Casimir inequalities for a spin-(½, 1) Heisenberg strip with two sites and one square per cell

Each cell n ∈ ℤ has spins aₙ and bₙ of lengths ½ and 1 (ħ = 1), and

H = Σₙ [aₙ·bₙ + bₙ·aₙ₊₂ + 2 aₙ·aₙ₊₁].

Bound the ground-state energy per cell, e, in exact rationals by adding angular momenta.

Bounds and percentage ranges are rounded outwards (lower ends down, upper ends up), but a fraction's decimal after ≈ is rounded to the nearest. The gap and percentages come from the printed bounds.

Averaged over n, let x = ⟨aₙ·bₙ + bₙ·aₙ₊₂⟩/2 and y = ⟨aₙ·aₙ₊₁⟩, so that e = 2x + 2y. A block here is two groups of spins, with one coupling inside each and one between them. The pairs in a group of total length A add up to [A(A + 1) − Σs(s + 1)]/2, and groups of lengths A ≥ B have a scalar product in [−B(A + 1), AB]. A block's lowest level, averaged over its images under the lattice's symmetries, is a linear inequality on the means, and a linear program combines these.

Single bonds give x ≥ −1 and y ≥ −3/4, so e ≥ −2 − 3/2 = −7/2 = −3.5.

Blocks of three spins:
- a₁·(b₁ + a₂) ≥ −½×(3/2 + 1), so x + y ≥ −5/4 (the last optimum had −7/4).
Then e = 2(x + y) ≥ −5/2 = −2.5. An optimal point is x = −3/4, y = −1/2.

Blocks of four spins:
- a₂·(a₁ + b₂ + a₃) ≥ −½×(2 + 1), so x + 2y ≥ −3/2 (was −7/4).
- a₃·(b₁ + a₂ + b₃) ≥ −½×(5/2 + 1), so 2x + y ≥ −7/4 (was −2).
Then e = (2/3)(x + 2y) + (2/3)(2x + y) ≥ −1 − 7/6 = −13/6 ≈ −2.1667. An optimal point is x = −2/3, y = −5/12.

Blocks of five spins:
- a₃·(b₁ + a₂ + b₃ + a₄) ≥ −½×(3 + 1), so x + y ≥ −1 (was −13/12).
Then e = 2(x + y) ≥ −2. An optimal point is x = −3/4, y = −1/4. Such blocks of six gain nothing in x and y alone.

All two-group blocks of up to six among seven consecutive spins (ordered a₁, b₁, a₂, …), with 10 unknowns, stay at −2.

From above, take products of blocks in which two groups at full length are coupled to their least total spin. The projection theorem gives the moments, and a bond between blocks has their product. Periods of 1, 2, 3 and 4 cells were searched.
- Single spins, repeated every two cells: point a₁, b₂ up and b₁, a₂ down. Then x = −1/2 and y = −1/4, so e ≤ −3/2 = −1.5.
- Pairs: nothing lower was found.
- Up to five spins, repeated every four cells: couple b₁ + a₂ + b₃ (spin 5/2) with a₃ to total spin 2, pointing down, so that, for example, ⟨a₂·a₃⟩ = −7/20, ⟨b₁·a₃⟩ = −7/10, ⟨aᶻ₂⟩ = −7/15, ⟨bᶻ₁⟩ = −14/15 and ⟨aᶻ₃⟩ = 1/3; couple b₂ + b₄ + a₅ (spin 5/2) with a₄ to total spin 2, pointing up, so that, for example, ⟨b₂·a₄⟩ = −7/10, ⟨a₄·a₅⟩ = −7/20, ⟨bᶻ₂⟩ = 14/15, ⟨aᶻ₅⟩ = 7/15 and ⟨aᶻ₄⟩ = −1/3. Then x = (−4×98/225 − 4×7/10)/8 = −511/900 and y = (−49/225 − 2×7/20 − 1/9)/4 = −463/1800, so e ≤ −33/20 = −1.65.

Numerically, weighted clusters of 10 spins certify e ≥ −1.967 (1 s for the best cluster tried), and a matrix-product state of bond dimension 32 certifies e ≤ −1.926 (1 s). The gap between the rational bounds −2 and −33/20 is 0.350, about 18% of |e| ≈ 1.926. By the numerical bounds, the rational lower bound's own error is 9 to 22% of that gap.

The matrix-product state has x = −0.642 and y = −0.321 (uncertified).

With coupling J on the y bonds, e = 2x + Jy. Other blocks then matter too:
- a₃·(b₁ + b₃) ≥ −½×(2 + 1), so x ≥ −3/4.

J | optimal x, y | e ≥
0 to 2 | −3/4, −1/4 | −3/2 − (1/4)J
2 to 4 | −1/2, −1/2 | −1 − (1/2)J